Ising model on the ABC-stacked triangular lattice, with J₁, J₂, J₄ and J₆

The infinite ABC-stacked triangular lattice consists of the integer points (x, y, z) with x − y ≡ z mod 3, with metric R² = x² + xy + y² + 4z². Each site has a spin σ = ±1, and H = Σ J σᵢσⱼ, counting each pair once, with couplings labelled by symmetry class.

class | R² | example | pairs per site
1 | 3 | (0,0,0) to (1,1,0) | 3
2 | 5 | (0,0,0) to (1,0,1) | 3
4 | 9 | (0,0,0) to (3,0,0) | 3
6 | 12 | (0,0,0) to (2,2,0) | 3

Bound the ground-state energy per site, E₀, for (J₁, J₂, J₄, J₆) = (−3, 1, 2, 1), (5, −1, 1, 1), (3, −1, 3, 3), (6, 1, 1, 1) and (4, 1, 2, 1).

With spatial averages C = ⟨σᵢσⱼ⟩, the energy per site is E = 3J₁C₁ + 3J₂C₂ + 3J₄C₄ + 3J₆C₆. An inequality that holds in every state of a small cluster can be averaged over all the cluster's symmetry images. That makes it a linear constraint on these moments in any configuration, periodic or not. Below, a, b, c, … are the values on a cluster's sites, in order, and brackets give the classes of their pairs. Each step adds a constraint that the last optimum violates, and minimizes E again. The steps were picked from a wider search, with the final certificate known.

For (−3, 1, 2, 1), E = −9C₁ + 3C₂ + 6C₄ + 3C₆. Term by term, E ≥ −21 at the moments (C₁, C₂, C₄, C₆) = (1, −1, −1, −1).
On the triangle a (0,0,0), b (3,0,0), c (1,1,0) [ac, bc in class 1; ab in 4], ⟨(a+b−c)²⟩ = 3 − 4C₁ + 2C₄ ≥ 1, as the sum is odd, so L₁ = 1 − 2C₁ + C₄ ≥ 0. It was −2 at the last optimum; now linear programming gives E ≥ −12 at (0, −1, −1, −1).
On the triangle a (0,0,0), b (1,1,0), c (1,0,1) [ab in 1; ac, bc in 2], (a+b+c)² ≥ 1 gives L₂ = 1 + C₁ + 2C₂ ≥ 0. It was −1; now E ≥ −21/2 at (0, −1/2, −1, −1).
On (0,0,0), (3,0,0), (0,3,0) [all pairs in class 4], (a+b+c)² ≥ 1 gives L₃ = 1 + 3C₄ ≥ 0. It was −2; now E ≥ −10 at (1/3, −2/3, −1/3, −1).
On (0,0,0), (1,1,0), (2,2,0) [ab, bc in 1; ac in 6], (a−b+c)² ≥ 1 gives L₄ = 1 − 2C₁ + C₆ ≥ 0. It was −2/3; now E ≥ −8 at (1/3, −2/3, −1/3, −1/3).
The certificate is E + 8 = (9/4)L₁ + (3/2)L₂ + (5/4)L₃ + 3L₄, in which no term is negative. From above, a search of periodic cells suggests σ = −1 only where x + 2y + z ≡ 0, 1 mod 4 (4-site cell). Per cell 4 of 12, 10 of 12, 8 of 12 and 8 of 12 pairs are antiparallel, which matches the optimum, so E₀ = −8.
Relative to the ordering energy (a uniformly random configuration’s energy minus this one’s), 8, the gap went 163%, 50%, 31%, 25%, 0, and dropping one constraint reopens it to 38% (L₁), 13% (L₂), 31% (L₃) or 25% (L₄). For general couplings the multipliers are (3J₂ − 6J₁ − 12J₆)/4 on L₁, 3J₂/2 on L₂, (2J₁ − J₂ + 4J₄ + 4J₆)/4 on L₃ and 3J₆ on L₄. Varying J₂ alone, the proof holds for 0 ≤ J₂ ≤ 6. Below 0 the structure is beaten by σ = −1 only where x + 2y − z ≡ 0, 1 mod 4 (4-site cell), with moments (1/3, 2/3, −1/3, −1/3). Above 6 it is beaten by σ = −1 only where z ≡ 0 mod 2 (2-site cell), with moments (1, −1, 1, 1).

For (5, −1, 1, 1), E = 15C₁ − 3C₂ + 3C₄ + 3C₆. With L₁ to L₄, E ≥ −22 at (−1, 1, −1/3, −1).
On (2,−1,0), (0,0,0), (1,1,0) [all pairs in class 1], (a+b+c)² ≥ 1 gives L₅ = 1 + 3C₁ ≥ 0. It was −2; now E ≥ −12 at (−1/3, 1, −1/3, −1).
On (4,−2,0), (0,0,0), (2,2,0) [all pairs in class 6], (a+b+c)² ≥ 1 gives L₆ = 1 + 3C₆ ≥ 0. It was −2; now E ≥ −10 at (−1/3, 1, −1/3, −1/3).
On the sites of L₂, (a+b−c)² ≥ 1 gives L₇ = 1 + C₁ − 2C₂ ≥ 0. It was −4/3; now E ≥ −8 at (−1/3, 1/3, −1/3, −1/3).
On a (2,−1,0), b (0,0,0), c (3,0,0), d (1,1,0), e (2,2,0) [ab, ac, ad, bd, cd, ce, de in 1; ae, bc in 4; be in 6], ⟨(a+b+c+d+e)²⟩ = 5 + 14C₁ + 4C₄ + 2C₆ ≥ 1, so L₈ = 2 + 7C₁ + 2C₄ + C₆ ≥ 0. It was −4/3; now E ≥ −6 at (−1/3, 1/3, 1/3, −1/3).
The certificate is E + 6 = L₅ + (1/2)L₆ + (3/2)L₇ + (3/2)L₈. Take σ = −1 only where y ≡ 0, 1 mod 4 (4-site cell). Per cell 8 of 12, 4 of 12, 4 of 12 and 8 of 12 pairs are antiparallel, which matches the optimum, so E₀ = −6.
Relative to the ordering energy, 6, the gap went 267%, 100%, 67%, 33%, 0, and dropping one constraint reopens it to 9.5% (L₅), 17% (L₆), 33% (L₇) or 33% (L₈). The simpler choice of σ = −1 only where x + z ≡ 0 mod 2 (2-site cell) has moments (−1/3, 1/3, −1/3, 1), so the certificate's nonzero term is L₆ = 4, and it lies (1/2)·4 = 2 above the lower bound.

For (3, −1, 3, 3), E = 9C₁ − 3C₂ + 9C₄ + 9C₆. With L₁ to L₈, E ≥ −60/7 at (−1/7, 3/7, −1/3, −1/3).
On a (2,−1,0), b (0,0,0), c (3,0,0), d (2,2,0), e (0,3,0) [ab, ac, cd, de in 1; ad, bc, be, ce in 4; ae, bd in 6], ⟨(a+b+c+d+e)²⟩ = 5 + 8C₁ + 8C₄ + 4C₆ ≥ 1, so L₉ = 1 + 2C₁ + 2C₄ + C₆ ≥ 0. It was −2/7; now E ≥ −15/2 at (0, 1/2, −1/3, −1/3).
The certificate is E + 15/2 = (1/2)L₃ + (7/4)L₆ + (3/2)L₇ + (15/4)L₉. Take σ = −1 only where x − 3y − z ≡ 0, 1, 3, 6 mod 8 (8-site cell). Per cell 12 of 24, 6 of 24, 16 of 24 and 16 of 24 pairs are antiparallel, which matches the optimum, so E₀ = −15/2.
Relative to the ordering energy, 15/2, the gap went 14%, 0, and dropping one constraint reopens it to 4.4% (L₃), 40% (L₆), 20% (L₇) or 14% (L₉). As C₂ = 1/2 − (1/6)L₃ − (1/12)L₆ − (1/2)L₇ + (1/4)L₉, any configuration within ε of E₀ has 1/2 − (1/3)ε ≤ C₂ ≤ 1/2 + (1/15)ε.

For (6, 1, 1, 1), E = 18C₁ + 3C₂ + 3C₄ + 3C₆. With L₁ to L₉, E ≥ −7 at (−1/3, −1/3, 1/3, −1/3).
The certificate is E + 7 = (3/2)L₂ + 2L₅ + (1/2)L₆ + (3/2)L₈. Take σ = −1 only where y + 2z ≡ 0, 1 mod 4 (4-site cell). Per cell 8 of 12, 8 of 12, 4 of 12 and 8 of 12 pairs are antiparallel, which matches the optimum, so E₀ = −7.
Relative to the ordering energy, 7, dropping one constraint reopens the gap to 29% (L₂), 16% (L₅), 14% (L₆) or 14% (L₈). The simpler choice of σ = −1 only where y ≡ 0 mod 2 (2-site cell) has moments (−1/3, −1/3, −1/3, 1), so the certificate's nonzero term is L₆ = 4, and it lies (1/2)·4 = 2 above the lower bound.

For (4, 1, 2, 1), E = 12C₁ + 3C₂ + 6C₄ + 3C₆. With L₁ to L₉, E ≥ −27/5 at (−1/5, −2/5, −1/3, 1/15).
On the centred hexagon a (2,−1,0), b (0,0,0), c (3,0,0), d (1,1,0), e (−1,2,0), f (2,2,0), g (0,3,0) [ab, ac, ad, bd, be, cd, cf, de, df, dg, eg, fg in 1; ae, af, bc, bg, cg, ef in 4; ag, bf, ce in 6], ⟨(a+b+c+d+e+f+g)²⟩ = 7 + 24C₁ + 12C₄ + 6C₆ ≥ 1, so L₁₀ = 1 + 4C₁ + 2C₄ + C₆ ≥ 0. It was −2/5; now E ≥ −9/2 at (0, −1/2, −1/3, −1/3).
The certificate is E + 9/2 = (3/2)L₂ + (1/4)L₃ + (1/8)L₆ + (21/8)L₁₀. Take σ = −1 only where 4x + 3y − z ≡ 0, 1, 2, 3 mod 8 (8-site cell). Per cell 12 of 24, 18 of 24, 16 of 24 and 16 of 24 pairs are antiparallel, which matches the optimum, so E₀ = −9/2.
Relative to the ordering energy, 9/2, the gap went 20%, 0, and dropping one constraint reopens it to 33% (L₂) or 20% (L₁₀). Dropping just L₃ or L₆ costs nothing. For general couplings the multipliers are 3J₂/2 on L₂, (J₂ + 4J₄ − 2J₁)/4 on L₃, (J₂ + 8J₆ − 2J₁)/8 on L₆ and (6J₁ − 3J₂)/8 on L₁₀. Varying J₆ alone, the proof holds for J₆ ≥ 7/8. Below 7/8 the structure is beaten by σ = −1 only where y ≡ 0 mod 2 (2-site cell), with moments (−1/3, −1/3, −1/3, 1).

The searches whose results were kept took 1 s.